Random pinning in a harmonic diamond chain: the zero-point energy

Atoms of mass 1 (A) and 3 (B) on the infinite diamond chain (each hub A is linked to the next through two B sites, which share a rung) have one displacement x each. An A site (1/3 of all) has 4 side bonds, and a B site has 2 side bonds and 1 rung bond. A bond costs ½K(x_i − x_j)², with K = 1 (side) and 1 (rung), and each B site has a tether ½x². Independently, with probability 2/3, each tether has its stiffness multiplied by 4.
Bound the quantum ground-state energy per atom, e, with ħ = 1.

Bounds and ranges, including those in percent, are rounded outwards (lower ends down, upper ends up). Gaps and other percentages come from the printed bounds.

Let ξ = 1 or 4 be the factor on a tether's stiffness, so that ξ_k = ⟨ξᵏ⟩ = 3, 11, 43, 171. With D the force-constant matrix in mass-weighted coordinates, e = ½ tr √D per atom. This is 0.692449 to 0.692450 if every ξ = 1, and 0.828640 to 0.828641 if every ξ = 4. It is jointly concave in the ξ's and, as a trace norm, jointly convex in their square roots. By Jensen's inequality, the uniform crystal with ξ = 3 gives e ≤ 0.78853, and that with ξ = 25/9 = ⟨√ξ⟩² gives e ≥ 0.77905. Raising one ξ lowers D^(−1/2), and with it the slope of e in any other, so e is also concave in the probability. Two pure domains thus give e ≥ 1/3 × 0.692449 + 2/3 × 0.828640 ≥ 0.78324.

At most μ₀ = 1 mode per atom can have ω > 0. The moments μ_k = tr Dᵏ per atom are sums over closed walks on the atoms. Staying has the weight 4/m on A and (3 + ξ)/m on B, and stepping along a bond −K/m. Using one tether j times brings a factor ξ_j:
μ₁ = 2 + (2/9)ξ₁ = 8/3
μ₂ = 188/27 + (4/9)ξ₁ + (2/27)ξ₂ = 82/9
μ₃ = 256/9 + (32/27)ξ₁ + (2/9)ξ₂ + (2/81)ξ₃ = 2876/81
μ₄ = 29696/243 + (352/81)ξ₁ + (164/243)ξ₂ + (4/243)ξ₁² + (8/81)ξ₃ + (2/243)ξ₄ = 12026/81

Now 2e sums ω over the modes, and μ_k sums ω²ᵏ. By Hölder's inequality, e ≤ ½√(μ₀μ₁) ≤ 0.8165 and e ≥ ½√(μ₁³/μ₂) ≥ 0.7213. Polynomials that are nonnegative for ω ≥ 0 and have no odd power beyond ω, summed over the modes, do better:
(ω − 1)²(ω − 2)²(ω² + 6ω + 11) = ω⁶ − 12ω⁴ + 75ω² − 108ω + 44 ≥ 0, so 216e ≤ 44μ₀ + 75μ₁ − 12μ₂ + μ₃, or e ≤ 0.7879.
ω(ω − 1.5)²(ω − 2)²(244ω³ + 1708ω² + 4309ω + 4116) = 244ω⁸ − 3194ω⁶ + 16155.25ω⁴ − 47655ω² + 37044ω ≥ 0, so 74088e ≥ 47655μ₁ − 16155.25μ₂ + 3194μ₃ − 244μ₄, or e ≥ 0.7702.

Such polynomials with n double roots need the moments up to μ_2n, and the best roots are Gauss nodes. The moments are exact, from an expansion in the fluctuations of ξ with the listed number of terms.
n | μ_2n/μ_(2n−1) | terms | e ≥ | e ≤ | gap/upper bound | seconds from n − 1 to n
2 | 4.18 | 24 | 0.7728 | 0.7867 | 1.8% | 0.001
3 | 4.45 | 54 | 0.78110 | 0.78411 | 0.38% | 0.001
4 | 4.56 | 109 | 0.78304 | 0.78384 | 0.10% | 0.002
5 | 4.61 | 205 | 0.783603 | 0.783763 | 0.020% | 0.002
6 | 4.64 | 387 | 0.783693 | 0.783754 | 0.0078% | 0.003
8 | 4.69 | 1175 | 0.783745 | 0.783750 | 0.00064% | 0.005
In all, 0.783745 ≤ e ≤ 0.783750.

The random mixture lies 0.063% to 0.065% above two pure domains. At other probabilities, with n = 15:
probability | μ₁ | μ₂ | e ≥ | e ≤ | excess over domains
0.1 | 103/45 | 1043/135 | 0.706288 | 0.706289 | 0.031% to 0.032%
0.25 | 43/18 | 437/54 | 0.726946 | 0.726947 | 0.061% to 0.062%
0.5 | 23/9 | 235/27 | 0.761125 | 0.761126 | 0.076% to 0.077%
0.75 | 49/18 | 503/54 | 0.795015 | 0.795016 | 0.053% to 0.054%
0.9 | 127/45 | 1307/135 | 0.815221 | 0.815222 | 0.024% to 0.025%